Ground state of 22 particles with the Yukawa repulsion exp(−3r)/r in a hard-walled disc

22 identical classical particles are confined to the disc ρ ≤ 1 in 2 dimensions. Each of the 231 pairs adds v = exp(−3r)/r, with r the straight-line distance. Enclose the lowest energy E₀ over all configurations.

Bounds, including the cost of any other n, are rounded outwards (lower ones down, upper ones up). Gaps come from the printed bounds, and shares of the gap are rounded so that they add up.

The tangent in r² at r = 1.45 gives v ≥ 0.032712 − 0.011326r² (rounded outwards). All points lie in a ball of squared radius 1, so Σ_pairs r² ≤ 484, and E₀ ≥ 2.0. A regular 22-gon at ρ = 1 has the distances 0.285, 0.563, 0.831, 1.081, 1.31, 1.511, 1.683, 1.819, 1.919, 1.98, 2. Unrounded, they give v = 1.496, 0.3273, 0.09954, 0.03608, 0.01501, 0.007100, 0.003819, 0.002343, 0.001647, 0.001331, 0.001239, so E₀ ≤ 43.8.

The best of 600 numerical descents (3 mirror lines), with its particles grouped by ρ, and with distances and energies from the unrounded positions:
particles | ρ | azimuths φ (°) | nearest r | Σv within
1 | 0 | – | 0.524 | 0
6 | 0.524 | 0 60 120 180 240 300 | 0.48 to 0.5 | 2.930
15 | 1 | 0 24 48 72 96 120 144 168 192 216 240 264 288 312 336 | 0.41 to 0.42 | 12.557
Pairs between rows add 2.374 (1 with 2), 0.747 (1 with 3), 9.898 (2 with 3). The total, verified and rounded up, gives E₀ ≤ 28.506.

Let K(x, x′) = Σ_m K_m(ρ, ρ′) cos m(φ − φ′). If each K_m is a positive semidefinite form in a few functions of ρ, then Σ_ij K, with i = j included, is a sum of squares. Subtracting it and sharing the one-body terms among the pairs gives E₀ ≥ 231 min [v − 2K(x, x′) + W(x) + W(x′)] with W = −K(x, x)/21. With functions adapted to the trial configuration above, a semidefinite program picks K at sampled positions, and the minimum is then bounded rigorously on small cells that cover all positions. Its dual, the relaxed optimum, is a pair distribution that no configuration need have. The table gives its (uncertified) particle count and mean ρ in zones cut midway between the rows above. Gaps are relative to 22a|v′(a)| = 34.8, with a = 0.411 the median nearest distance.
functions for m = 0, 1, … | relaxed optimum | lower bound | gap | seconds
3 2 1 1 1 | 1.39 at 0.23, 1.37 at 0.53, 19.24 at 1 | 15.8 | 37% | 6.8
4 3 2 2 2 1 1 | 0.09 at 0.17, 3.71 at 0.38, 18.2 at 1 | 23.15 | 15% | 7.3
6 4 4 3 3 2 2 2 1 1 1 | 0.6 at 0.03, 5.31 at 0.48, 16.09 at 1 | 27.950 | 1.6% | 8.9
8 6 6 5 5 4 4 3 3 3 2 2 1 1 1 1 | 1 at ≈0, 5.83 at 0.52, 15.17 at 1 | 28.472 | 0.098% | 11
10 8 8 7 7 6 6 6 5 5 4 4 4 3 3 2 2 2 2 1 1 1 1 | 1 at ≈0, 5.84 at 0.52, 15.16 at 1 | 28.479 | 0.078% | 27

A harmonic costs nothing on a thin ring where its own sum vanishes. On the trial's largest row, the unrounded angles give Σ_ij cos m(φ − φ′) = 0, 0, 0.0001, 0, 0, 0.02, 0, 0, 0.05, 0, 0, 0.002, 0, 0 for m = 1 to 14. Of the best kernel's gap of 0.027 (with shares from unrounded values), 27% is the trial's Σ_ij K, led by m = 0 (12%), m = 6 (10%) and m = 9 (4%). Passing from sampled positions to whole cells loses 56%, and the rest is pairs above the minimum.

The number n of particles with ρ < 0.75 is 7 in the trial and 6.84 in the best kernel's relaxed optimum. Once n is fixed, pairs with two, one or no particles there can have separate minima. For n = 7 a new kernel gives 21 × 0.1335149 + 105 × 0.1242506 + 105 × 0.1203329 ≥ 28.485. One more kernel is made for n = 0 to 6 together and one for n = 8 to 22 together (53 s in all), and each n takes the best bound from any kernel, the earlier ones included:
n | E, at least
0 to 4 | 29.312
5 | 29.026
6 | 28.638
7 | 28.485
8 | 28.972
9 | 29.734
10 to 22 | 30.524
Every ground state thus has n = 7, and any other n costs at least 0.13 more. In all, 28.485 ≤ E₀ ≤ 28.506, a gap of 0.060% against the tangent's 76%.